Rotational levels of ¹²C¹³⁰Te up to J = 80

For the ¹Σ⁺ state of ¹²C¹³⁰Te, let ρ = r/(1.893 Å) > 0 be the scaled bond length and z = 1 − 1/ρ. At rotational quantum number J, in cm⁻¹,

H_J = 0.4282(−d²/dρ² + J(J + 1)/ρ²) + V, V = 453500z² − 415000z³ − 488000z⁴ − 518000z⁵ + 16000000z⁶.

The constant B = 0.4282 belongs to the reduced mass 10.985 u. V was fitted to B3LYP/def2-TZVPP energies from 1.68 to 2.21 Å (rms error 3 cm⁻¹ about its unrounded minimum) and made to keep a single well outside that range; the rounded numbers define H_J.

Bound the lowest eigenvalue E(J) for J ≤ 80, and the rotational constant B₀ = 0.4282⟨1/ρ²⟩ of the J = 0 state. All claims are about this model, not about experiment.

Bounds, including the coefficients of linear ones, the range of B₀'s percentage change and any figure marked "at least", are rounded outwards (lower ones down, upper ones up). Gaps and percentages come from the printed numbers.

By Sturm's theorem V ≥ 370500z² for all z < 1. The right side is Kratzer's potential, 370500/ρ² − 741000/ρ + 370500. Its 1/ρ² term joins the centrifugal one, leaving a Coulomb problem at any J. With g = 370500/0.4282 = 865249.883 and n = ½ + √(g + (J + ½)²),

E(J) ≥ 370500·(1 − g/n²).

At J = 0, n = 930.688225 and E ≥ 398.0; at J = 80, n = 934.164893 and E ≥ 3147.7. The curve 370000z², also under V and with its own g = 864082.205, gives a lower bound β on the next level when n is raised by 1.

Trial functions ρ^p exp(−bρ) have rational moments. For J = 0 take p = 1027.7 and b = 1026, so that (2055.4 − k)⟨zᵏ⁺¹⟩ = (3.4 − 2k)⟨zᵏ⟩ + k⟨zᵏ⁻¹⟩ and ⟨z⟩ = 0.00165, ⟨z²⟩ = 0.000487887, ⟨z³⟩ = 1.47×10⁻⁶, ⟨z⁴⟩ = 7.11×10⁻⁷, ⟨z⁵⟩ = 1.27×10⁻⁹ and ⟨z⁶⟩ = 1.73×10⁻⁹. The kinetic energy is 0.4282·1026²/2054.4 = 219.410 and ⟨V⟩ = 221.257 − 0.609 − 0.347 − 0.001 + 0.028. The sum ε, rounded up below, is an upper bound, and with the variance σ² Temple's lower bound is ε − σ²/(β − ε).

J | Kratzer's bound | p | b | ε | σ² | β | Temple's bound
0 | 398.0 | 1027.7 | 1026 | 439.74 | 120 | 1191.3 | 439.57
20 | 577.5 | 1027.1 | 1025 | 619.01 | 121 | 1370.2 | 618.84
40 | 1097.8 | 1026.3 | 1023 | 1138.94 | 121 | 1888.8 | 1138.76
60 | 1956.1 | 1025.24 | 1020 | 1997.15 | 121 | 2744.4 | 1996.97
80 | 3147.7 | 1022 | 1014 | 3189.72 | 123 | 3932.1 | 3189.54

At J = 80 the gap between the bounds, relative to the rotational energy 2750, is 1.5% with Kratzer's curve (200 ms) and 0.0065% with Temple's (70 ms, given β). Mixing in the powers ρ^(p−2) to ρ^(p+2) gives [3189.662082, 3189.662119], or 1.3×10⁻⁶% (3 ms, given β, p and b), and with ρ^(p−4) to ρ^(p+4) the gap is 3.6×10⁻⁸% (6 ms). Those nine functions give 439.691669 ≤ E(0) ≤ 439.691670, 618.960867 ≤ E(20) ≤ 618.960868, 1138.884979 ≤ E(40) ≤ 1138.884980, 1997.093239 ≤ E(60) ≤ 1997.093240 and 3189.662112 ≤ E(80) ≤ 3189.662113.

H_J is linear in λ = J(J + 1), so E is a minimum of linear functions and concave in λ. It lies above the chord from λ = 0 to 6480, and below the line given by the J = 0 trial function, whose ⟨1/ρ²⟩ is 2052²/(2055.4·2054.4). For all 81 values of J at once,

439.691 + 0.424378λ ≤ E(J) ≤ 439.74 + 0.426993λ.

At J = 40 (λ = 1640) this reads 1135.67092 ≤ E ≤ 1140.00852. The chord loses 3.2 there, against 41 for Kratzer's curve.

B₀ is the slope at λ = 0, so it lies between the slopes of the chords on either side. The operator is just as well defined for the unphysical λ = ±¼. Thirteen functions give E ≥ 439.584918988 at λ = −¼, E ≤ 439.691669394 at 0 and E ≥ 439.798419748 at ¼, so 0.42700141 ≤ B₀ ≤ 0.42700163. Zero-point motion thus changes the rotational constant of ¹²C¹³⁰Te by −0.2800% to −0.2798%. Dunham's first-order estimate, with ω = 2√(0.4282·453500) and a₁ = −415000/453500 − 2, is B + 3B²(1 + a₁)/ω = 0.42700473, too high by at least 3.1×10⁻⁶.

Concavity also makes the rigid rotor E(0) + B₀λ an upper bound. Its certified excess, beside the usual centrifugal estimate (0.4282²/453500)λ², is:

J | excess | estimate
20 | [0.071393, 0.071488] | 0.0713205
40 | [1.08900, 1.08937] | 1.08744
60 | [5.42358, 5.42440] | 5.41599
80 | [16.9986, 17.0002] | 16.9772

At J = 80 the estimate is too low by at least 0.021.

Gaps and ratios use the printed bounds unless stated. Intermediate decimals and uncertified values are each rounded from full precision.